Density-matrix bounds for HPCS as the orbital space grows

The model geometry is planar Cs, with these bond lengths in Å: C–S 1.55; C–P 1.66; P–H 1.40. Angles: S–C–P 180°, H–P–C 94°. H(M) is the Coulomb Hamiltonian of 10 electrons in the 5 highest filled orbitals of restricted Hartree–Fock/cc-pVDZ and the first M − 5 of their MP2 natural virtual orbitals, with 14 inner orbitals (12 a′, 2 a″) kept full. This finite model is defined by its integrals in double precision, and its lower bounds say nothing about the continuum.

Orbitals (Cs labels; main atomic weights; outer means beyond the valence shells):
1 (a′): σ(C–S, C–P, P–H); S 3p 24%, C 2p 23%, P 3p 22%
2 (a″): π(C–S, C–P); S 3p 47%, C 2p 41%
3 (a′): in-plane π(C–S, C–P); S 3p 33%, C 2p 32%, P 3p 22%
4 (a′): mixed; P 3p 36%, S 3p 34%
5 (a″): mixed π; P 3p 53%, S 3p 38%
6 (a″): π*(C–S, C–P); C 2p 49%, P 3p 35%
7 (a′): in-plane π*(C–S); C 2p 58%, S 3p 33%
8 (a′): σ*(C–S, C–P); P 3p 41%, C 2p 25%, non-valence 11%
9 (a′): σ*(C–S, P–H); P 3p 22%, S 3p 20%, C 2s 14%, non-valence 19%
10 (a′): partly outer
11 (a″): outer

E(M) is its lowest singlet eigenvalue, in millihartree (mEh) from the Hartree–Fock determinant Φ, at −776.6609 hartree. How tight are the lower bounds at M = 6, 7, 8, 9, 10 and 11, and does a bound for one space hold in the next?

Energy bounds are rounded outwards (lower ones down, upper ones up), and the tabulated MP2, CCSD and CCSD(T) energies towards E. The gaps and percentages that follow come from the printed numbers, and are rounded up where marked ≤.

⟨H⟩ is linear in the one- and two-electron density matrices (the moments), so its minimum under conditions that every state obeys is a lower bound, here certified in interval arithmetic. The minimizing moments are called the optimum. With annihilators a, occupations n = a†a and their total N, ⟨B†B⟩ ≥ 0 for any linear combination B of monomials aa (D), a†a† (Q) or a†a (G). For aaa (T1) or a†aa (T2), the three-electron terms cancel in ⟨B†B + BB†⟩ ≥ 0. The moments are spin-invariant, and obey the sum rules ⟨X(N − 10)⟩ = ⟨XS_z⟩ = 0 for X = 1 or a†a.

The MP2 occupations of orbitals 6 to 11 are 0.062, 0.052, 0.019, 0.015, 0.012, 0.011. Full CI gives the trial states Ψ, which are numerically exact.
M | determinants | totally symmetric singlet functions | distinct moments | E ≤
6 | C(6,5)² = 36 | 12 | 201 | −21.7206
7 | C(7,5)² = 441 | 104 | 353 | −59.9341
8 | C(8,5)² = 3,136 | 606 | 583 | −75.096
9 | C(9,5)² = 15,876 | 2,688 | 918 | −87.796
10 | C(10,5)² = 63,504 | 9,800 | 1,391 | −100.11
11 | C(11,5)² = 213,444 | 30,632 | 1,969 | −111.60

Lower bounds, each with its gap over the correlation energy −E(M) and its seconds (– was not run):
M | DQ | DQG | DQG+T1 | DQG+T1+T2
6 | −21.7207 (≤ 0.00047%, 0.02) | −21.7207 (≤ 0.00047%, 0.05) | −21.7207 (≤ 0.00047%, 0.09) | −21.7207 (≤ 0.00047%, 0.4)
7 | −149.7 (150%, 0.05) | −62.63 (4.5%, 0.1) | −62.19 (3.8%, 0.2) | −60.1289 (0.33%, 1.4)
8 | −319 (325%, 0.1) | −81.39 (8.4%, 0.2) | −79.20 (5.5%, 0.5) | −75.502 (0.54%, 4.0)
9 | −617 (603%, 0.3) | −103.22 (18%, 0.5) | −94.77 (7.9%, 1.2) | −88.498 (0.80%, 12)
10 | −1285 (1184%, 0.8) | −125.1 (25%, 1.2) | −110.80 (11%, 3.0) | –
11 | −1450 (1199%, 1.9) | −140.2 (26%, 2.7) | −125.70 (13%, 6.8) | –
At M = 6 there are only two holes, for which Q is exact.

At M = 7 (moments are uncertified), the DQG optimum violates T1, for example on orbitals 2 [π(C–S, C–P)], 5 [mixed π] and 6 [π*(C–S, C–P)]. Take B₁ = a₅↓a₅↑a₂↑, B₂ = a₅↑a₂↓a₂↑ and B₃ = a₆↓a₆↑a₅↑ (braces are anticommutators).
rounded mean of | Ψ | DQG
{B₁†, B₁} = n₂↑n₅↑n₅↓ + (1−n₂↑)(1−n₅↑)(1−n₅↓) = 1 − n₂↑ − n₅↑ − n₅↓ + n₂↑n₅↑ + n₂↑n₅↓ + n₅↑n₅↓ | 0.9493 | 0.9489
{B₂†, B₂} = n₂↑n₂↓n₅↑ + (1−n₂↑)(1−n₂↓)(1−n₅↑) | 0.9477 | 0.9481
{B₃†, B₃} = n₅↑n₆↑n₆↓ + (1−n₅↑)(1−n₆↑)(1−n₆↓) | 0.0091 | 0.0094
{B₁†, B₂} = −[n₂↑n₅↑ − (1−n₂↑)(1−n₅↑)]a†₅↓a₂↓ = (1 − n₂↑ − n₅↑)a†₅↓a₂↓ | −0.0020 | −0.0020
{B₁†, B₃} = −[n₅↑ + (1−n₅↑)]a†₂↑a†₅↓a₆↓a₆↑ = −a†₂↑a†₅↓a₆↓a₆↑ | 0.0383 | 0.0341
{B₂†, B₃} = [n₅↑ + (1−n₅↑)]a†₂↑a†₂↓a₆↓a₆↑ = a†₂↑a†₂↓a₆↓a₆↑ | −0.0727 | −0.0906
For B = B₁ − 2B₂ − 21B₃, the last column gives ⟨B†B + BB†⟩ = 0.9489 + 4×0.9481 + 441×0.0094 + 4×0.0020 − 42×0.0341 − 84×0.0906 = −0.1479, against 1.0458 in Ψ. Alone, this 3×3 block gains next to nothing.

At M = 7, the DQG optimum violates T2, for example on orbitals 2 [π(C–S, C–P)], 4 [mixed], 5 [mixed π], 6 [π*(C–S, C–P)] and 7 [in-plane π*(C–S)]. Take B₁ = a†₄↓a₇↑a₅↑, B₂ = a†₇↓a₇↑a₆↑, B₃ = a†₂↓a₆↑a₅↑ and B₄ = a†₂↓a₆↑a₂↑, with {B₁†, B₄} = 0.
rounded mean of | Ψ | DQG
{B₁†, B₁} = (1−n₄↓)n₅↑n₇↑ + n₄↓(1−n₅↑)(1−n₇↑) = n₄↓ − n₄↓n₅↑ − n₄↓n₇↑ + n₅↑n₇↑ | 0.0315 | 0.0342
{B₂†, B₂} = n₆↑n₇↑(1−n₇↓) + (1−n₆↑)(1−n₇↑)n₇↓ | 0.0110 | 0.0090
{B₃†, B₃} = (1−n₂↓)n₅↑n₆↑ + n₂↓(1−n₅↑)(1−n₆↑) | 0.0062 | 0.0088
{B₄†, B₄} = n₂↑(1−n₂↓)n₆↑ + (1−n₂↑)n₂↓(1−n₆↑) | 0.0028 | 0.0019
{B₁†, B₂} = [n₇↑ + (1−n₇↑)]a†₅↑a†₇↓a₆↑a₄↓ = a†₅↑a†₇↓a₆↑a₄↓ | 0.0101 | 0.0121
{B₁†, B₃} = −[n₅↑ + (1−n₅↑)]a†₂↓a†₇↑a₆↑a₄↓ = −a†₂↓a†₇↑a₆↑a₄↓ | 0.0019 | 0.0042
{B₂†, B₃} = −[n₆↑ + (1−n₆↑)]a†₂↓a†₇↑a₇↓a₅↑ = −a†₂↓a†₇↑a₇↓a₅↑ | 0.0002 | 0.0000
{B₂†, B₄} = −[n₆↑ + (1−n₆↑)]a†₂↓a†₇↑a₇↓a₂↑ = −a†₂↓a†₇↑a₇↓a₂↑ | −0.0017 | −0.0034
{B₃†, B₄} = [(1−n₂↓)n₆↑ − n₂↓(1−n₆↑)]a†₅↑a₂↑ = −(n₂↓ − n₆↑)a†₅↑a₂↑ | −0.0029 | −0.0032
For B = B₁ − 2B₂ − B₃ − 3B₄, the last column gives ⟨B†B + BB†⟩ = 0.0342 + 4×0.0090 + 0.0088 + 9×0.0019 − 4×0.0121 − 2×0.0042 + 4×0.0000 − 12×0.0034 − 6×0.0032 = −0.0207, against 0.0257 in Ψ. Alone, this 4×4 block gives E ≥ −62.58, closing 1.9% of the gap.

At M = 8, the DQG optimum violates T1, for example on orbitals 1 [σ(C–S, C–P, P–H)], 3 [in-plane π(C–S, C–P)], 4 [mixed] and 8 [σ*(C–S, C–P)]. Take B₁ = a₈↑a₃↓a₁↑ and B₂ = a₈↑a₄↓a₁↑.
rounded mean of | Ψ | DQG
{B₁†, B₁} = n₁↑n₃↓n₈↑ + (1−n₁↑)(1−n₃↓)(1−n₈↑) = 1 − n₁↑ − n₃↓ − n₈↑ + n₁↑n₃↓ + n₁↑n₈↑ + n₃↓n₈↑ | 0.00225 | 0.00183
{B₂†, B₂} = n₁↑n₄↓n₈↑ + (1−n₁↑)(1−n₄↓)(1−n₈↑) | 0.00247 | 0.00126
{B₁†, B₂} = [n₁↑n₈↑ − (1−n₁↑)(1−n₈↑)]a†₃↓a₄↓ = −(1 − n₁↑ − n₈↑)a†₃↓a₄↓ | −0.00082 | −0.00195
In the last column the cross term's size exceeds the Cauchy–Schwarz limit √(0.00183×0.00126) = 0.00152. For B = B₁ + B₂, ⟨B†B + BB†⟩ = 0.00183 + 0.00126 − 2×0.00195 = −0.00081, against 0.00308 in Ψ. Alone, this 2×2 block gains next to nothing.

At M = 8, the DQG optimum violates T2, for example on orbitals 2 [π(C–S, C–P)], 3 [in-plane π(C–S, C–P)], 4 [mixed] and 7 [in-plane π*(C–S)]. Take B₁ = a†₃↓a₇↑a₄↑, B₂ = a†₂↓a₇↑a₂↑ and B₃ = a†₄↓a₇↑a₃↑.
rounded mean of | Ψ | DQG
{B₁†, B₁} = (1−n₃↓)n₄↑n₇↑ + n₃↓(1−n₄↑)(1−n₇↑) = n₃↓ − n₃↓n₄↑ − n₃↓n₇↑ + n₄↑n₇↑ | 0.01057 | 0.01336
{B₂†, B₂} = n₂↑(1−n₂↓)n₇↑ + (1−n₂↑)n₂↓(1−n₇↑) | 0.01149 | 0.01147
{B₃†, B₃} = n₃↑(1−n₄↓)n₇↑ + (1−n₃↑)n₄↓(1−n₇↑) | 0.00803 | 0.00801
{B₁†, B₂} = [n₇↑ + (1−n₇↑)]a†₂↓a†₄↑a₃↓a₂↑ = a†₂↓a†₄↑a₃↓a₂↑ | 0.00087 | 0.00219
{B₁†, B₃} = −[n₇↑ + (1−n₇↑)]a†₄↑a†₄↓a₃↓a₃↑ = −a†₄↑a†₄↓a₃↓a₃↑ | −0.00760 | −0.01017
{B₂†, B₃} = [n₇↑ + (1−n₇↑)]a†₂↑a†₄↓a₃↑a₂↓ = a†₂↑a†₄↓a₃↑a₂↓ | 0.00087 | 0.00219
For B = 2B₁ − B₂ + 3B₃, the last column gives ⟨B†B + BB†⟩ = 4×0.01336 + 0.01147 + 9×0.00801 − 4×0.00219 − 12×0.01017 − 6×0.00219 = −0.00694, against 0.02614 in Ψ. Alone, this 3×3 block gains next to nothing.

The best bounds enclose the fall in E at each step. The last two columns name the first trial state that lies below the smaller space's lower bound.
step | at least | at most | undercuts DQG | undercuts DQ
6 → 7 | −21.7207 − (−59.9341) = 38.2134 | −21.7206 − (−60.1289) = 38.4083 | M = 7 | M = 7
7 → 8 | −60.1289 − (−75.096) = 14.9671 | −59.9341 − (−75.502) = 15.5679 | M = 8 | none here
8 → 9 | −75.502 − (−87.796) = 12.294 | −75.096 − (−88.498) = 13.402 | M = 9 | none here
9 → 10 | −88.498 − (−100.11) = 11.612 | −87.796 − (−110.80) = 23.004 | M = 11 | none here
10 → 11 | −110.80 − (−111.60) = 0.8 | −100.11 − (−125.70) = 25.59 | none here | none here
So a bound does not carry over: the best one for M = 6, 7, 8, 9 or 10 is provably false in the next space.

Floating-point approximations, and the side of E(M) on which the bounds put them:
M | MP2 | CCSD | CCSD(T)
6 | −13.4 above | −21.7206 undecided | −21.7206 undecided
7 | −43.2 above | −56.4 above | −58.90 above
8 | −60.2 above | −71.3 above | −74.10 above
9 | −72.0 above | −84.1 above | −86.81 above
10 | −82.1 above | −96.2 above | −99.05 above
11 | −94.7 above | −107.6 above | −110.48 above
With all 36 virtual orbitals, MP2 gives −207.7.